Ising model on the Shastry–Sutherland lattice, with J₁, J₂, J₄, J₅, J₆ and J₇

The infinite Shastry–Sutherland lattice has sites (1,−2), (−2,−1), (2,1), (−1,2), repeated with periods (6,0) and (0,6), with metric R² = x² + y². Each site has a spin σ = ±1, and H = Σ J σᵢσⱼ, counting each pair once, with couplings labelled by symmetry class.

class | R² | example | pairs per site
1 | 8 | (4,−1) to (2,1) | 1/2
2 | 10 | (2,1) to (−1,2) | 2
4 | 32 | (1,−2) to (5,2) | 1/2
5 | 34 | (1,−2) to (−4,1) | 2
6 | 36 | (−4,1) to (2,1) | 2
7 | 58 | (−5,−2) to (2,1) | 2

Bound the ground-state energy per site, E₀, for (J₁, J₂, J₄, J₅, J₆, J₇) = (12, 3, −7, 7, −1, −4), (5, 4, −1, −1, 1, 1), (6, −1, −1, 1, −1, −1) and (−5, 2, 5, 1, 3, 2).

With spatial averages C = ⟨σᵢσⱼ⟩, the energy per site is E = (1/2)J₁C₁ + 2J₂C₂ + (1/2)J₄C₄ + 2J₅C₅ + 2J₆C₆ + 2J₇C₇. An inequality that holds in every state of a small cluster can be averaged over all the cluster's symmetry images. That makes it a linear constraint on these moments in any configuration, periodic or not. Below, a, b, c, … are the values on a cluster's sites, in order, and brackets give the classes of their pairs. Each step adds a constraint that the last optimum violates, and minimizes E again. The steps were picked from a wider search, with the final certificate known.

For (12, 3, −7, 7, −1, −4), E = 6C₁ + 6C₂ − (7/2)C₄ + 14C₅ − 2C₆ − 8C₇. Term by term, E ≥ −79/2 at the moments (C₁, C₂, C₄, C₅, C₆, C₇) = (−1, −1, 1, −1, 1, 1).
On the triangle a (4,−1), b (−1,2), c (1,4) [bc in class 1; ab, ac in 5], ⟨(a+b+c)²⟩ = 3 + 2C₁ + 4C₅ ≥ 1, as the sum is odd, so L₁ = 1 + C₁ + 2C₅ ≥ 0. It was −2 at the last optimum; now linear programming gives E ≥ −55/2 at (1, −1, 1, −1, 1, 1).
On the triangle a (1,−2), b (2,1), c (−2,5) [ab in 2; bc in 4; ac in 7], (a+b−c)² ≥ 1 gives L₂ = 1 + C₂ − C₄ − C₇ ≥ 0. It was −2; now E ≥ −41/2 at (1, −1, −1, −1, 1, 1).
On (1,−2), (2,1), (8,1) [ab in 2; bc in 6; ac in 7], (a+b−c)² ≥ 1 gives L₃ = 1 + C₂ − C₆ − C₇ ≥ 0. It was −2; now E ≥ −33/2 at (1, −1, −1, −1, −1, 1).
On (1,−2), (−4,1), (1,4) [ab, bc in 5; ac in 6], (a+b+c)² ≥ 1 gives L₄ = 1 + 2C₅ + C₆ ≥ 0. It was −2; now E ≥ −31/2 at (1, 1, 1, −1, 1, 1).
On (4,−1), (2,1), (−1,2) [ab in 1; bc in 2; ac in 5], (a−b+c)² ≥ 1 gives L₅ = 1 − C₁ − C₂ + C₅ ≥ 0. It was −2; now E ≥ −151/10 at (1/5, 1/5, 1/5, −3/5, 1/5, 1).
On (1,−2), (5,2), (−2,5) [ab in 4; ac, bc in 7], (a+b−c)² ≥ 1 gives L₆ = 1 + C₄ − 2C₇ ≥ 0. It was −4/5; now E ≥ −29/2 at (1/3, 0, 1/3, −2/3, 1/3, 2/3).
The certificate is E + 29/2 = (13/2)L₁ + (17/4)L₂ + (9/4)L₃ + (1/4)L₄ + (1/2)L₅ + (3/4)L₆, in which no term is negative. From above, a search of periodic cells suggests σ = −1 only where x − y ≡ 1, 3, 7, 13, 17, 23, 27, 29, 33 mod 36 (24-site cell). Per cell 4 of 12, 24 of 48, 4 of 12, 40 of 48, 16 of 48 and 8 of 48 pairs are antiparallel, which matches the optimum, so E₀ = −29/2.
Relative to the ordering energy (a uniformly random configuration’s energy minus this one’s), 29/2, the gap went 172%, 90%, 41%, 14%, 6.9%, 4.1%, 0, and dropping one constraint reopens it to 90% (L₁), 48% (L₂), 21% (L₃), 2.3% (L₄), 6.9% (L₅) or 4.1% (L₆). For general couplings the multipliers are (2J₁ − 6J₂ − J₄ + 2J₅ − 4J₆ − 2J₇)/6 on L₁, (J₁ − 6J₂ − 5J₄ − 2J₅ + 4J₆ − 10J₇)/12 on L₂, (6J₂ + J₄ + 2J₅ + 2J₇ − J₁ − 4J₆)/4 on L₃, (6J₂ + J₄ + 2J₅ + 4J₆ + 2J₇ − J₁)/4 on L₄, (2J₅ − J₁ − 6J₂ − J₄ − 4J₆ − 2J₇)/6 on L₅ and (J₁ − 6J₂ + J₄ − 2J₅ + 4J₆ − 10J₇)/12 on L₆. Varying J₂ alone, the proof holds for 17/6 ≤ J₂ ≤ 7/2.

For (5, 4, −1, −1, 1, 1), E = (5/2)C₁ + 8C₂ − (1/2)C₄ − 2C₅ + 2C₆ + 2C₇. With L₁ to L₆, E ≥ −17 at (−1, −1, 1, 1, −1, −1).
On (2,1), (−1,2), (1,4) [bc in 1; ab, ac in 2], (a+b+c)² ≥ 1 gives L₇ = 1 + C₁ + 2C₂ ≥ 0. It was −2; now E ≥ −12 at (1, −1, 1, 1, −1, −1).
On (1,−2), (2,1), (1,4) [ab, bc in 2; ac in 6], (a+b+c)² ≥ 1 gives L₈ = 1 + 2C₂ + C₆ ≥ 0. It was −2; now E ≥ −9 at (−1, 0, 1, 1, −1, −1).
On (1,−2), (8,1), (1,4) [ac in 6; ab, bc in 7], (a+b+c)² ≥ 1 gives L₉ = 1 + C₆ + 2C₇ ≥ 0. It was −2; now E ≥ −8 at (1, −1, 1, 1, 1, −1).
On the sites of L₅, (b+c−a)² ≥ 1 gives L₁₀ = 1 − C₁ + C₂ − C₅ ≥ 0. It was −2; now E ≥ −22/3 at (−1/3, −1/3, 1, 1, −1/3, −1/3).
On the sites of L₁, (b+c−a)² ≥ 1 gives L₁₁ = 1 + C₁ − 2C₅ ≥ 0. It was −4/3; now E ≥ −13/2 at (0, −1/2, 1, 1/2, 0, −1/2).
The certificate is E + 13/2 = (21/8)L₇ + L₈ + L₉ + (3/4)L₁₀ + (5/8)L₁₁ + (1/2)(1 − C₄). Take σ = −1 only where x − y ≡ 1, 3 mod 8 (16-site cell). Per cell 4 of 8, 24 of 32, 0 of 8, 8 of 32, 16 of 32 and 24 of 32 pairs are antiparallel, which matches the optimum, so E₀ = −13/2.
Relative to the ordering energy, 13/2, the gap went 162%, 85%, 38%, 23%, 13%, 0, and dropping one constraint reopens it to 69% (L₇), 12% (L₈), 15% (L₉), 23% (L₁₀) or 13% (L₁₁). As C₅ = 1/2 + (1/8)L₇ − (1/4)L₁₀ − (3/8)L₁₁, any configuration within ε of E₀ has 1/2 − (3/5)ε ≤ C₅ ≤ 1/2 + (1/21)ε.

For (6, −1, −1, 1, −1, −1), E = 3C₁ − 2C₂ − (1/2)C₄ + 2C₅ − 2C₆ − 2C₇. With L₁ to L₁₁, E ≥ −19/2 at (−1, 1, 1, 0, 1, 1).
On (−4,1), (2,1), (1,4) [bc in 2; ac in 5; ab in 6], (a−b+c)² ≥ 1 gives L₁₂ = 1 − C₂ + C₅ − C₆ ≥ 0. It was −1; now E ≥ −15/2 at (−1, 1, 1, 0, 0, 1).
On the sites of L₇, (b+c−a)² ≥ 1 gives L₁₃ = 1 + C₁ − 2C₂ ≥ 0. It was −2; now E ≥ −11/2 at (−1, 0, 1, 0, 1, 0).
On a (−2,−1), b (2,−5), c (2,1), d (−4,1) [da in 1; ab in 4; bc, cd in 6], one of a = b, b = c, c = d, d ≠ a must fail. Their failure rates obey (1 − C₄)/2 + 2(1 − C₆)/2 + (1 + C₁)/2 ≥ 1, or L₁₄ = 2 + C₁ − C₄ − 2C₆ ≥ 0. It was −2; now E ≥ −21/4 at (−1/2, 1/4, 1/2, −1/4, 1/2, 3/4).
The certificate is E + 21/4 = (15/16)L₁ + (3/8)L₂ + (13/16)L₆ + (1/8)L₁₂ + (9/8)L₁₃ + (15/16)L₁₄. Take σ = −1 only where y ≡ 1, 2, 4, 5, 8, 11, 19, 22 mod 24 (16-site cell). Per cell 6 of 8, 12 of 32, 2 of 8, 20 of 32, 8 of 32 and 4 of 32 pairs are antiparallel, which matches the optimum, so E₀ = −21/4.
Relative to the ordering energy, 21/4, the gap went 81%, 43%, 4.8%, 0, and dropping one constraint reopens it to 24% (L₁), 4.8% (L₂), 1.6% (L₁₂), 43% (L₁₃) or 4.8% (L₁₄). Dropping just L₆ costs nothing. For general couplings the multipliers are (3J₁ + 6J₂ + J₄ + 10J₅ + 4J₆ + 2J₇)/16 on L₁, (2J₅ + 4J₆ − J₁ − 2J₂ − 3J₄ − 6J₇)/8 on L₂, (J₁ + 2J₂ + 3J₄ − 2J₅ − 4J₆ − 10J₇)/16 on L₆, (6J₅ − 3J₁ − 6J₂ − J₄ − 4J₆ − 2J₇)/8 on L₁₂, (J₁ − 6J₂ − J₄ − 2J₅ + 4J₆ − 2J₇)/8 on L₁₃ and (3J₁ + 6J₂ + J₄ − 6J₅ − 12J₆ + 2J₇)/16 on L₁₄. Varying J₇ alone, the proof holds for −17/2 ≤ J₇ ≤ −1/2. Below −17/2 the structure is beaten by σ = +1 everywhere, with moments (1, 1, 1, 1, 1, 1). Above −1/2 it is beaten by σ = −1 only where y ≡ 1 mod 3 (4-site cell), with moments (−1, 0, −1, 0, 1, 0).

For (−5, 2, 5, 1, 3, 2), E = −(5/2)C₁ + 4C₂ + (5/2)C₄ + 2C₅ + 6C₆ + 4C₇. With L₁ to L₁₄, E ≥ −11 at (1, 0, −1, 0, −1, 0).
On a (−2,−1), b (−4,1), c (2,1), d (2,−5) [ab in 1; da in 4; bc, cd in 6], one of a = b, b ≠ c, c ≠ d, d ≠ a must fail. Their failure rates obey (1 − C₁)/2 + 2(1 + C₆)/2 + (1 + C₄)/2 ≥ 1, or L₁₅ = 2 − C₁ + C₄ + 2C₆ ≥ 0. It was −2; now E ≥ −10 at (1, −1/2, −1, −1/2, 0, −1/2).
On (1,−2), (2,1), (5,2) [ab, bc in 2; ac in 4], (a+b+c)² ≥ 1 gives L₁₆ = 1 + 2C₂ + C₄ ≥ 0. It was −1; now E ≥ −26/3 at (1, −1/3, −1/3, −1/3, −1/3, −1/3).
On (1,−2), (−1,2), (1,4) [bc in 1; ab in a further class 3, with R² = 20; ac in 6], (a−b+c)² ≥ 1 gives 1 − C₁ + C₆ − C₃ ≥ 0. On a (1,−2), b (−2,−1), c (5,2), d (1,4), e (−2,5) [ab, de in 2; cd in 3; ac in 4; bd in 5; ad, be in 6; ae, bc, ce in 7], ⟨(a+b+c+d+e)²⟩ = 5 + 4C₂ + 2C₄ + 2C₅ + 4C₆ + 6C₇ + 2C₃ ≥ 1, so 2 + 2C₂ + C₄ + C₅ + 2C₆ + 3C₇ + C₃ ≥ 0. Adding these two cancels C₃ and leaves L₁₇ = 3 − C₁ + 2C₂ + C₄ + C₅ + 3C₆ + 3C₇ ≥ 0. It was −4/3; now E ≥ −62/9 at (1, −1/3, −1/3, −1/3, −1/3, 1/9).
On (4,−1), (2,1), (−2,5) [ab in 1; bc in 4; ac in a further class 9′, with R² = 72], (b+c−a)² ≥ 1 gives 1 − C₁ + C₄ − C₉′ ≥ 0. On a (−5,−2), b (1,−2), c (−4,1), d (2,1), e (1,4) [ac, bd, de in 2; bc, ce in 5; ab, be, cd in 6; ad in 7; ae in 9′], ⟨(a+b+c+d+e)²⟩ = 5 + 6C₂ + 4C₅ + 6C₆ + 2C₇ + 2C₉′ ≥ 1, so 2 + 3C₂ + 2C₅ + 3C₆ + C₇ + C₉′ ≥ 0. Adding these two cancels C₉′ and leaves L₁₈ = 3 − C₁ + 3C₂ + C₄ + 2C₅ + 3C₆ + C₇ ≥ 0. It was −8/9; now E ≥ −46/7 at (1, −1/7, −5/7, −1/7, −1/7, −1/7).
On (1,−2), (−1,2), (1,4) [bc in 1; ab in 3; ac in 6], (a−b+c)² ≥ 1 gives 1 − C₁ + C₆ − C₃ ≥ 0. On a (1,−2), b (2,1), c (−1,2), d (5,2), e (−2,5) [ab, bc, bd, ce in 2; ac in 3; ad, be in 4; cd in 6; ae, de in 7], ⟨(a+b+c+d+e)²⟩ = 5 + 8C₂ + 4C₄ + 2C₆ + 4C₇ + 2C₃ ≥ 1, so 2 + 4C₂ + 2C₄ + C₆ + 2C₇ + C₃ ≥ 0. Adding these two cancels C₃ and leaves L₁₉ = 3 − C₁ + 4C₂ + 2C₄ + 2C₆ + 2C₇ ≥ 0. It was −4/7; now E ≥ −58/9 at (1, −1/9, −1/3, −1/9, −1/3, −1/9).
The certificate is E + 58/9 = (1/6)L₅ + (11/18)L₁₅ + (19/18)L₁₇ + (7/18)L₁₈ + (2/9)L₁₉ + (1/18)(1 − C₁). Take σ = −1 only at (−2,−7), (10,−7), (−4,−5), (8,−5), (−1,−4), (1,−2), (−2,−1), (4,−1), (−4,1), (2,1), (−7,2), (−5,4), (4,5), (10,5), (2,7), (8,7), (5,8), (7,10), with periods (18,0), (0,18) (36-site cell). Per cell 0 of 18, 40 of 72, 12 of 18, 40 of 72, 48 of 72 and 40 of 72 pairs are antiparallel, which matches the optimum, so E₀ = −58/9.
Relative to the ordering energy, 58/9, the gap went 71%, 55%, 34%, 6.9%, 2.0%, 0, and dropping one constraint reopens it to 1.4% (L₅), 13% (L₁₅), 7.7% (L₁₇), 4.4% (L₁₈) or 2.0% (L₁₉). The simpler choice of σ = −1 only where 3x + y ≡ 1, 11 mod 12 (8-site cell) has moments (−1, 0, −1, 0, −1, 0), so the certificate's nonzero terms are L₅ = 2 and 1 − C₁ = 2, and it lies (1/6)·2 + (1/18)·2 = 4/9 above the lower bound.

The searches whose results were kept took 0.8 s.